Certified bond orders and charges of the 2-vinylallyl cation in the Hubbard model

The neutral parent is C₅H₇, with the SMILES [CH2]C(=C)C=C. Its five carbons, numbered in that order, have one π orbital each, and the four bonds are 1–2–3, 4–5 and 2–4. The Hamiltonian is H = −t Σ hᵢⱼ + U Σ nᵢ↑nᵢ↓, where hᵢⱼ = Σσ (c†ᵢσ cⱼσ + h.c.) hops along a bond. Here t = 1 and U = 3, so energies are in units of t.

Consider the lowest state of this finite lattice model with four π electrons and total spin S = Sᶻ = 0, or the equal mixture if there are several. We bound its expectation values of 10 local operators X, such as h₄₅, n₄, n₁↑n₁↓ and S₄·S₅. A bond's order is ⟨hᵢⱼ⟩/2.

Bounds are rounded outwards (lower ones down, upper ones up, after a tiny safety margin that can shift even round values). Ratios and percentages come from the printed numbers.

The Hückel levels are ±1.848, ±0.765 and 0, so four free electrons close a shell below a gap of 0.765. Atom by atom, the frontier orbitals are (0.35, 0.27, 0.35, −0.50, −0.65) at −0.765 and (0.71, 0, −0.71, 0, 0) at 0. A numerical eigenvector of spin 0 over 100 determinants shows that the lowest singlet has ⟨H⟩ ≤ −3.4980, against −2.9773 for the best determinant found, a correlation energy of 0.5207. So that singlet's ⟨X⟩ lies between the least and greatest values over all moments that obey its ceiling on ⟨H⟩, make ⟨A†B⟩ a positive semidefinite matrix, and have ⟨A†Z⟩ = 0 for Z = Σnᵢ − 4 and the total Sᶻ and S⁺. They are also invariant under spin rotations and the symmetry (1↔3). A and B run over 1, cᵢσ, nᵢ, nᵢ↑nᵢ↓, cᵢ↑cᵢ↓ and the spins Sᵢ and the families below, together with adjoints, spin-rotated images and i ↔ j.

level | added | moments | ⟨H⟩ ≥ | room under the ceiling | room/correlation energy | seconds for all X
1 | nᵢ↓cᵢ↑ on the 5 atoms | 76 | −3.8426 | 0.3446 | 66% | 1.1
2 | Sᶻᵢcⱼ↑ + S⁻ᵢcⱼ↓ on the 4 bonds; Sᶻᵢcₖ↑ + S⁻ᵢcₖ↓ on the 4 pairs i, k two bonds apart | 166 | −3.5248 | 0.0268 | 5.1% | 2.5
3 | c†ⱼ↓cᵢ↑cᵢ↓ on the 4 bonds; nᵢcⱼ↑ on the 4 bonds; c†ᵢσ cⱼσ′ and cᵢσ cⱼσ′ on the 4 bonds; the spin-½ parts of c†cc, one factor per atom, on the 4 connected triples | 430 | −3.4984 | 0.0004 | 0.077% | 22
4 | stationarity conditions, ⟨[H, A†B]⟩ = 0, true of any eigenstate, for A and B of the form cᵢ↑ or nᵢ↓cᵢ↑ | 430 | −3.4984 | 0.0004 | 0.077% | 20

Each end of each interval on ⟨X⟩ has its own verified certificate.

X | free electrons | level 1 | level 2 | level 3 | level 4 | symmetry-averaged trial state
h₁₂ | 1.307 | [0.71, 1.39] | [0.99, 1.22] | [1.1174, 1.1426] | [1.1293, 1.1315] | 1.1304
h₂₄ | 0.765 | [0.07, 1.37] | [0.59, 0.98] | [0.7246, 0.7699] | [0.7447, 0.7484] | 0.7467
h₄₅ | 1.848 | [0.76, 1.83] | [1.28, 1.64] | [1.4868, 1.5267] | [1.5057, 1.5085] | 1.5076
h₄₅ − h₂₄ | 1.083 | [−0.44, 1.53] | [0.37, 0.99] | [0.7251, 0.7940] | [0.7576, 0.7636] | 0.7609
n₁ | 0.500 | [0.52, 1.04] | [0.604, 0.764] | [0.6553, 0.6713] | [0.6627, 0.6640] | 0.6631
n₄ | 1.000 | [0.38, 1.16] | [0.83, 1.04] | [0.9469, 0.9676] | [0.9563, 0.9580] | 0.9574
n₁↑n₁↓ | 0.062 | [−0.001, 0.104] | [0.008, 0.038] | [0.0186, 0.0222] | [0.0203, 0.0205] | 0.0204
n₄↑n₄↓ | 0.250 | [−0.01, 0.26] | [0.064, 0.162] | [0.1099, 0.1213] | [0.1152, 0.1159] | 0.1157
S₂·S₄ | −0.055 | [−0.62, 0.62] | [−0.163, −0.027] | [−0.0895, −0.0744] | [−0.0838, −0.0792] | −0.0818
S₄·S₅ | −0.320 | [−0.68, 0.68] | [−0.547, −0.352] | [−0.5029, −0.4866] | [−0.4958, −0.4939] | −0.4952

Level 2 proves that bond 4–5 has a higher order than 2–4, that the interaction lowers ⟨n₁↑n₁↓⟩, that the interaction lowers ⟨S₄·S₅⟩ and that atom 1 has a positive π charge. Level 3 proves that atom 4 has a positive π charge. Subtracting level 4's intervals of h₄₅ and h₂₄ would give [0.7573, 0.7638], 1.08 times as wide as bounding the difference itself.

A worse trial state raises the ceiling. At level 3 the interval for h₂₄ then grows like this:

ceiling raised by | room | interval | width/√room
0 | 0.0004 | [0.7246, 0.7699] | 2.3
0.0004 | 0.0008 | [0.7147, 0.7797] | 2.3
0.001 | 0.0014 | [0.7038, 0.7904] | 2.3
0.006 | 0.0064 | [0.6535, 0.8396] | 2.3

From the first row to the third, the width goes as the room to the power 0.52, near the ½ expected if the least energy at fixed ⟨X⟩ is quadratic in ⟨X⟩.